Spectral gap of a quantum graph with seven vertices and 14 wires

The wires are AB, DE, FG of length 1; AC, AE, AF, BC, BD, BG, CD, CE, CF, CG, EF of length 2. The Hamiltonian is −d²/dx², with ψ continuous and outgoing slopes that add up to zero at each vertex, so λ₁ = 0. Bound the gap λ₂. Does deleting a wire raise it or lower it?

Bounds are rounded outwards (lower ones down, upper ones up). Percentages and ratios come from the printed bounds.

No single cut disconnects the graph, so rearrangement compares it with a ring of the same length 25: λ₂ ≥ 4π²/625 ≥ 0.0631.

From above, take ψ linear on each wire, with A = 0, B = 0, C = 0, D = 7, E = 5, F = −5, G = −7.

wire | ℓ | ∫ψ′² | ∫ψ | ∫ψ²
AB | 1 | 0 | 0 | 0
AC | 2 | 0 | 0 | 0
AE | 2 | 25/2 | 5 | 50/3
AF | 2 | 25/2 | −5 | 50/3
BC | 2 | 0 | 0 | 0
BD | 2 | 49/2 | 7 | 98/3
BG | 2 | 49/2 | −7 | 98/3
CD | 2 | 49/2 | 7 | 98/3
CE | 2 | 25/2 | 5 | 50/3
CF | 2 | 25/2 | −5 | 50/3
CG | 2 | 49/2 | −7 | 98/3
DE | 1 | 4 | 6 | 109/3
EF | 2 | 50 | 0 | 50/3
FG | 1 | 4 | −6 | 109/3
all | 25 | 206 | 0 | 860/3

Its mean is zero, so λ₂ ≤ 206/(860/3) = 309/430 ≤ 0.7187.

On all such functions, ∫ψ′² − 0.69∫ψ² has the diagonal (0.89, 0.89, 0.24, 0.85, 0.89, 0.89, 0.85) and the off-diagonals −1.115 for ℓ = 1 and −0.73 for ℓ = 2. Of its pivots 0.890, −0.507, 4.98, 1.36, 1.32, 0.957, 0.158, one is negative, so these functions' gap exceeds 0.69. The rest of a general ψ vanishes at the vertices, adds its energy without a cross term, and costs at least π²/4. By Cauchy–Schwarz, 1/λ₂ ≤ 1/0.69 + 4/π², so λ₂ ≥ 0.5392. Dividing the wires into equal elements, the same two arguments give:

length | nodes | lower | upper | width/upper | time
1 | 18 | 0.609 | 0.650 | 6.3% | 2 ms
1/2 | 43 | 0.6150 | 0.6249 | 1.6% | 4 ms
1/4 | 93 | 0.6164 | 0.6189 | 0.40% | 8 ms
1/8 | 193 | 0.61674 | 0.61735 | 0.099% | 30 ms

On a wire of length ℓ, a solution of energy k² is fixed by its end values, which allows an exact count. The number of levels below k² is Σ⌊kℓ/π⌋ plus the number of negative Gaussian pivots of the vertex matrix with diagonal Σ cot kℓ and off-diagonals −1/sin kℓ.

Here every kℓ is below π, so only the pivots count.

k | pivots, A to G | count
0.78539 | 1.00, −1.00, 4.83, 1.59, 1.48, 0.939, 0.00013 | 1
0.7854 | 1.00, −1.00, 4.83, 1.59, 1.48, 0.939, −2.9×10⁻⁵ | 2

The count alone gives 0.616837 ≤ λ₂ ≤ 0.616854, and its lower bound is 9.8 times the first one.

Deleting a wire removes both a connection and some length. The same count is repeated for each wire.

deleted | trial ψ at its vertices | new λ₂ ≥ | new λ₂ ≤ | change of midpoint
EF | 5, −5 | 0.48402 | 0.48403 | −22%
BD | 0, 7 | 0.52415 | 0.52416 | −15%
BG | 0, −7 | 0.52415 | 0.52416 | −15%
CD | 0, 7 | 0.56835 | 0.56836 | −7.9%
CG | 0, −7 | 0.56835 | 0.56836 | −7.9%
AE | 0, 5 | 0.56227 | 0.56228 | −8.8%
AF | 0, −5 | 0.56227 | 0.56228 | −8.8%
CE | 0, 5 | 0.58144 | 0.58145 | −5.7%
CF | 0, −5 | 0.58144 | 0.58145 | −5.7%
DE | 7, 5 | 0.43728 | 0.43729 | −29%
FG | −5, −7 | 0.43728 | 0.43729 | −29%
AB | 0, 0 | 0.44653 | 0.44654 | −28%
AC | 0, 0 | 0.61685 | 0.61686 | unresolved
BC | 0, 0 | 0.61685 | 0.61686 | unresolved

Among these, the largest fall is 29%, for DE or FG.